Bounds on the spin states of a ligand-bridged ring of four spin-1/2 ions

The cluster has eight orbitals and 12 electrons, with model parameters in eV:
- ions A, B, C and D: orbital d₁ at ε = −1; U = 6
- ligands L, M, P and Q: orbital p at ε = 0; no interaction
Each atom has Σ εᵢnᵢ + U Σ nᵢ↑nᵢ↓. The hopping −t Σσ (c†ᵢσ cⱼσ + h.c.) has t = 1 for A(d₁)–L(p), B(d₁)–L(p), B(d₁)–M(p), C(d₁)–M(p), C(d₁)–P(p), D(d₁)–P(p), D(d₁)–Q(p) and A(d₁)–Q(p); t = −0.3 for L(p)–M(p), M(p)–P(p), P(p)–Q(p) and Q(p)–L(p).

E(S) is this finite model's lowest energy with total spin S, measured from −4 eV, the rounded minimum without hopping. Which spin is lowest, and how much of the Hilbert space does a proof need?

Bounds are rounded outwards (lower ones down, upper ones up, after a tiny safety margin that can shift even round values). Unless stated otherwise, differences and percentages come from the printed numbers.

Write n(s) for an atom with n electrons and spin s. The atomic multiplets used below are
- A, B, C and D: 0(0) at 0; 1(1/2) at −1; 2(0) at 4
- L, M, P and Q: 0 for any filling

Sort the states of spin S into classes by the multiplet on each atom, merging classes that differ by a symmetry of the bond pattern. If a state's parts have lengths xₖ, then ⟨H⟩ ≥ Σ fₖxₖ² − 2Σ τₖₗxₖxₗ, where fₖ is class k's atomic energy and τₖₗ, for l < k, is the norm of the hopping between two classes. So this comparison matrix's lowest eigenvalue bounds E(S) from below. The matrix has 43 classes for S = 0, 37 classes for S = 1 and 13 classes for S = 2, of which the table lists the main ones. Hopping within a class lowers f by the amount shown.

class | A L B M C P D Q | f | τ to earlier rows, S = 0 | τ to earlier rows, S = 1 | τ to earlier rows, S = 2 | x² at the bound, S = 0 | true weight
1 | 1(1/2) 2(0) 1(1/2) 2(0) 1(1/2) 2(0) 1(1/2) 2(0) | 0 | – | – | – | 0.659 | 0.696
2 | 2(0) 2(0) 1(1/2) 2(0) 1(1/2) 1(1/2) 1(1/2) 2(0) | 5 | 0.300 within | 0.300 within | 0.300 within | 0.011 | 0.004
3 | 2(0) 2(0) 1(1/2) 2(0) 1(1/2) 2(0) 1(1/2) 1(1/2) | 5 | 2.83 to 1, 0.300 to 2, 0.300 within | 2.83 to 1, 0.300 to 2, 0.300 within | 2.83 to 1, 0.300 to 2, 0.300 within | 0.258 | 0.249
4 | 2(0) 2(0) 1(1/2) 2(0) 0(0) 2(0) 1(1/2) 2(0) | 6 | 2.00 to 2 | 2.00 to 2 | no such state | 0.001 | <10⁻⁵
5 | 2(0) 2(0) 1(1/2) 2(0) 1(1/2) 2(0) 0(0) 2(0) | 6 | 1.41 to 2, 1.41 to 3 | 1.41 to 2, 1.41 to 3 | no such state | 0.016 | 0.011
6 | 2(0) 2(0) 1(1/2) 1(1/2) 2(0) 2(0) 1(1/2) 1(1/2) | 10 | 1.41 to 3 | 1.41 to 3 | 1.41 to 3 | 0.007 | 0.005
7 | 2(0) 2(0) 1(1/2) 2(0) 1(1/2) 1(1/2) 2(0) 1(1/2) | 10 | 1.00 to 2, 2.00 to 3 | 1.00 to 2, 2.00 to 3 | 1.00 to 2, 2.00 to 3 | 0.015 | 0.011
8 | 2(0) 2(0) 1(1/2) 2(0) 1(1/2) 2(0) 2(0) 0(0) | 10 | 2.00 to 3, 0.600 to 7 | 2.00 to 3, 0.600 to 7 | no such state | 0.010 | 0.008
9 | 2(0) 2(0) 1(1/2) 2(0) 2(0) 1(1/2) 1(1/2) 1(1/2) | 10 | 1.41 to 3, 0.600 to 6 | 1.41 to 3, 0.600 to 6 | 1.41 to 3, 0.600 to 6 | 0.006 | 0.005
10 | 2(0) 2(0) 2(0) 1(1/2) 1(1/2) 2(0) 1(1/2) 1(1/2) | 10 | 1.41 to 3, 0.424 to 7 | 1.41 to 3, 0.424 to 7 | 1.41 to 3, 0.424 to 7 | 0.006 | 0.006
11 | 2(0) 2(0) 1(1/2) 1(1/2) 2(0) 2(0) 0(0) 2(0) | 11 | 1.00 to 5, 2.00 to 6, 0.300 within | 1.00 to 5, 1.41 to 6, 0.300 within | no such state | 0.001 | 0.0004
12 | 2(0) 2(0) 1(1/2) 2(0) 0(0) 2(0) 2(0) 1(1/2) | 11 | 1.41 to 4, 1.00 to 5, 1.41 to 7 | 1.41 to 4, 1.00 to 5, 1.41 to 7 | no such state | 0.001 | 0.0004
13 | 2(0) 2(0) 1(1/2) 1(1/2) 2(0) 1(1/2) 2(0) 1(1/2) | 15 | 1.41 to 6, 2.00 to 7, 0.300 within | 1.41 to 6, 2.00 to 7, 0.300 within | 1.41 to 6, 2.00 to 7, 0.300 within | 0.001 | 0.0004
14 | 2(0) 2(0) 2(0) 1(1/2) 1(1/2) 2(0) 2(0) 0(0) | 15 | 2.00 to 6, 1.41 to 8, 2.00 to 10, 0.424 to 13 | 1.41 to 6, 1.41 to 8, 1.41 to 10, 0.424 to 13 | no such state | 0.001 | 0.0007
the rest | … | … | … | … | … | 0.007 | 0.003

With their entries unrounded, the whole matrices' lowest eigenvalues are at least −1.770, −1.757 and −1.530. Next, keep all states below a cut in f. Alone they give an upper bound. Keeping their coupling to the rest, whose own block is replaced by floors from its comparison matrix, gives a lower bound. For S = 0 the cuts keep 2, 34, 46 and 276 of 336 states. The last row is a verified diagonalization, and the others took 1.1 s in all.

method | E(0) | E(1) | E(2)
classes by charge alone | ≥ −1.770 | ≥ −1.757 | ≥ −1.530
classes by multiplet | ≥ −1.770 | ≥ −1.757 | ≥ −1.530
cut at 1 eV | [−1.770, 0.001] | [−1.757, 0.001] | [−1.530, 0.001]
cut at 6 eV | [−1.770, −1.329] | [−1.757, −1.329] | [−1.530, −1.329]
cut at 10 eV | [−1.770, −1.374] | [−1.757, −1.359] | [−1.530, −1.329]
cut at 16 eV | [−1.690, −1.687] | [−1.638, −1.635] | [−1.518, −1.517]
all states | [−1.6893, −1.6892] | [−1.6371, −1.6370] | [−1.5178, −1.5177]

For S = 0 the multiplet bound misses the last row's upper end by 0.0808 eV, or 4.8% of |E(0)|, which measures the gain from hopping. Making the true state's couplings between classes all negative accounts for 0.5% of the unrounded slack; that part is interference around loops of classes. The ground state is a singlet, and the triplet is 52.1 to 52.3 meV higher. Given its upper bound, the rows down to the cut at 16 eV already exclude the other spins shown.

With every hopping scaled, the bound by multiplet and a numerical eigenvector give these brackets.

factor | E(0) | E(1) | E(2) | width/|E(0)|
0.25 | [−0.10174, −0.10149] | [−0.10174, −0.10124] | [−0.10078, −0.10076] | 0.25%
0.5 | [−0.4161, −0.4119] | [−0.4159, −0.4080] | [−0.40055, −0.40007] | 1.0%
1.5 | [−4.248, −3.803] | [−4.137, −3.652] | [−3.199, −3.140] | 12%
2 | [−7.631, −6.529] | [−7.318, −6.326] | [−5.231, −5.078] | 17%